Ground-state bootstrap of a Kerr oscillator with one-photon driving

A bosonic mode a has, with no cut-off on the number of quanta,
  H = a†²a² − 2a†a + (a† + a) + 0.5(a†²a + a†a²).
Bound its lowest eigenvalue E₀ on both sides.

Bounds, including derived ones, are rounded outwards (lower ones down, upper ones up). Widths and growth factors come from the printed numbers, and keep two significant digits.

Means are taken in a ground state, averaged over complex conjugation, so they are real. The equation of motion is
  [a, H] = 2a†a² + a†a + 0.5a² − 2a + 1
For y(m, n) = ⟨a†ᵐaⁿ⟩, stationarity is the recursion
  2(m − n) y(m + 1, n + 1) + 0.5(m − 2n) y(m + 1, n) + 0.5(2m − n) y(m, n + 1) + (m − n)(m + n − 3) y(m, n) − 0.5n(n + 1) y(m, n − 1) + 0.5m(m + 1) y(m − 1, n) = 0
Some of its first cases, as ⟨[O, H]⟩ = 0, are
  O = a: 2⟨a†a²⟩ + 0.5⟨a²⟩ + ⟨a†a⟩ − 2⟨a⟩ + 1 = 0
  O = a²: 4⟨a†a³⟩ + ⟨a³⟩ + 2⟨a†a²⟩ − 2⟨a²⟩ + 3⟨a⟩ = 0
  O = a†a²: 2⟨a†²a³⟩ + 1.5⟨a†²a²⟩ − ⟨a²⟩ + 3⟨a†a⟩ = 0
  O = a³: 6⟨a†a⁴⟩ + 1.5⟨a⁴⟩ + 3⟨a†a³⟩ + 6⟨a²⟩ = 0
No operator lowers the ground energy, so ⟨O†[H, O]⟩ ≥ 0:
  O = a: −2⟨a†²a²⟩ − 1.5⟨a†a²⟩ + 2⟨a†a⟩ − ⟨a⟩ ≥ 0
  O = a†: 2⟨a†²a²⟩ + 1.5⟨a†a²⟩ + 2⟨a†a⟩ + 3⟨a⟩ − 2 ≥ 0
  O = a†a: −0.5⟨a†a²⟩ − ⟨a⟩ ≥ 0
  O = a²: −4⟨a†³a³⟩ − 3⟨a†²a³⟩ + 2⟨a†²a²⟩ − 3⟨a†a²⟩ ≥ 0
  O = a†²: 4⟨a†³a³⟩ + 3⟨a†²a³⟩ + 22⟨a†²a²⟩ + 17⟨a†a²⟩ + 16⟨a†a⟩ + 16⟨a⟩ − 4 ≥ 0

For a short certificate, H equals −6.72 + v†Gv, where the positive pivots of G's Gaussian elimination show that it is a sum of squares:
  v = (a², a†a, a, a†, 1), G = [0.1426, 0, 0.3625, 0, 0.2844; 0, 0.8574, −0.4354, 0.5729, −2.203; 0.3625, −0.4354, 1.1613, −0.2844, 1.882; 0, 0.5729, −0.2844, 0.3873, −1.4549; 0.2844, −2.203, 1.882, −1.4549, 6.3327], pivots ≈ 0.14, 0.86, 0.019, 0.0022, 0.014
So E₀ ≥ −6.72.

By themselves, squares O†O with O above degree 2 add nothing, since their leading terms can't cancel. They count in the rows that impose both ⟨O†O⟩ ≥ 0 and ⟨O†[H, O]⟩ ≥ 0. The table has the least and greatest ⟨H⟩ that the constraints allow, for all O up to a degree, from exactly checked semidefinite duals. The width between them is relative to 0.820, the best upper bound's gain over the best coherent state, whose energy is about −5.865.

constraints | free moments | lower | upper | width | seconds
squares only | 8 | −6.6899 | none | — | 0.01
both, degree 2 | 7 | −6.6898 | −5.687 | 1.2 | 0.02
both, degree 3 | 10 | −6.685439111 | −6.68476 | 8.3×10⁻⁴ | 0.04
both, degree 4 | 13 | −6.685439023 | −6.685439022 | 1.2×10⁻⁹ | 0.07

A trial state with 70 oscillator states gives E₀ ≤ −6.685439022. With constraints left out at degree 3, each bound's distance from the opposite end of the best interval, [−6.685439023, −6.685439022], grows by the factor in brackets:

restriction | lower | upper
O above degree 2 only annihilates | −6.6877 (×25000) | −6.597 (×130)
O above degree 2 has at most one creation operator | −6.6872 (×20000) | −6.614 (×110)
⟨O†[H, O]⟩ ≥ 0 only to degree 2, stationarity kept | −6.68615 (×8000) | −6.652 (×49)
⟨O†O⟩ only to degree 2 | −6.6879 (×28000) | −6.6790 (×9.5)

With ⟨H⟩ at most the trial state's energy, the constraints bound other means, beside uncertified values.

mean of | certified at degree 3 | an optimum with squares only
a†a | [2.81822, 2.81824] | 2.82
a†²a² | [6.15833, 6.15835] | 6.15
a† + a | [−3.18442, −3.18440] | −3.18
a†² + a² | [4.17269, 4.17271] | 4.15

The best coherent state, rounded to a = −1.6, gives E₀ ≤ −5.862. On the Fock states |1⟩, |2⟩, |3⟩, |4⟩, |5⟩,
  H = [−2, 1.5√2, 0, 0, 0; 1.5√2, −2, 2√3, 0, 0; 0, 2√3, 0, 5, 0; 0, 0, 5, 4, 3√5; 0, 0, 0, 3√5, 10],
and the vector (0.45, −0.97, 1, −0.64, 0.26) gives E₀ ≤ −6.55. The ratio ⟨a†²a²⟩/⟨a†a⟩² is in [0.7753, 0.7754], so the number distribution is narrower than Poisson's. The variance of a + a† is in [0.6685, 0.6688], below the vacuum's 1.